Quantum Max Cut on a bipartite graph with 10 vertices and 16 edges

On 10 qubits, hᵢⱼ = (1 − SWAPᵢⱼ)/2 projects on a singlet. Bound the top eigenvalue λ of Σ hᵢⱼ over the 16 edges 1–2, 1–8, 2–3, 2–7, 2–10, 3–4, 4–5, 4–7, 4–10, 5–6, 6–7, 6–9, 6–10, 7–8, 8–9, 8–10.

Bounds are rounded outwards (lower ones down, upper ones up). Percentages come from the printed bounds, and the share of λ that the cut achieves is rounded down.

Any state's score bounds λ from below. A maximum cut, {1,3,5,7,9,10} | {2,4,6,8}, takes every edge, and scores 16/2 as a product state. Singlets on the matching 2–10, 4–5, 6–9, 7–8 leave 1/4 on the other edges, and score 4 + 12/4 = 7.

From above, a star of d edges has Σh ≤ (d+1)/2, so the positive parts of 2⟨h⟩ − 1 form a fractional matching. Its dual, yᵢ + yⱼ ≥ 1 with y = 1 on {2,4,6,8} (0 elsewhere), gives λ ≤ (16 + 4)/2 = 10.

Squares of Hermitian operators are nonnegative, and expand by h² = h and {hᵢⱼ, hᵢₖ} = (hᵢⱼ + hᵢₖ − hⱼₖ)/2. Images are under the 16 symmetries generated by (1 3)(4 8)(5 9), (7 10) and (1 5)(2 4)(6 8).
  (5 − 2(h₁,₂ + h₂,₃ + h₂,₇ + h₂,₁₀))² = 25 − 10(h₁,₂ + h₂,₃ + h₂,₇ + h₂,₁₀) − 2(h₁,₃ + h₁,₇ + h₁,₁₀ + h₃,₇ + h₃,₁₀ + h₇,₁₀), weight 1, 4 images
The weighted sum is ≥ 0, with constant 4×25 = 100. Dropping non-edges, each coefficient of −h should reach 10:
  8 edges like 1–2: 10
  8 edges like 2–7: 10
So λ ≤ 100/10 = 10.

Diagonalization certifies 9.79873 ≤ λ ≤ 9.79874. Measured from the lower end, the stars are 2.1% off and these squares 2.1%. At level k of a hierarchy, a semidefinite program finds the best sum of squares of degree-k polynomials in Paulis or swaps:
  Pauli level 1 (9 moments): λ ≤ 16.0001, 63% off
  swap level 1 (80 moments): λ ≤ 9.8461, 0.48% off
  Pauli level 2 (80 moments, 0.1 s): λ ≤ 9.8304, 0.32% off
  swap level 1 plus products of two edges (245 moments, 0.3 s): λ ≤ 9.79875, <0.001% off

Uncertified ⟨h⟩ at swap level 1 (in brackets, the top eigenstate), for one edge of each symmetry class: 0.64 (0.64) on 1–2, 0.59 (0.59) on 2–7.

Total spin 5 scores 0. For each lower total spin S, the top eigenvalue, and its bound from swap level 1 with ⟨hS²⟩ = S(S+1)⟨h⟩ imposed:
  S = 4, irrep [9,1], dimension 10 − 1 = 9: x/2 ≈ 3.618, where x² − 10x + 20 = 0; bound 3.619
  S = 3, irrep [8,2], dimension 45 − 10 = 35: x/2 ≈ 6.361, where x³ − 24x² + 168x − 312 = 0; bound 6.457
  S = 2, irrep [7,3], dimension 120 − 45 = 75: 8.405; bound 8.545
  S = 1, irrep [6,4], dimension 210 − 120 = 90: 9.799; bound 9.842
  S = 0, irrep [5,5], dimension 252 − 210 = 42: 8.984; bound 9.113
Only S = 1 has a bound reaching λ.

By the printed squares alone, the cut achieves 8/10 ≥ 80.0% of λ.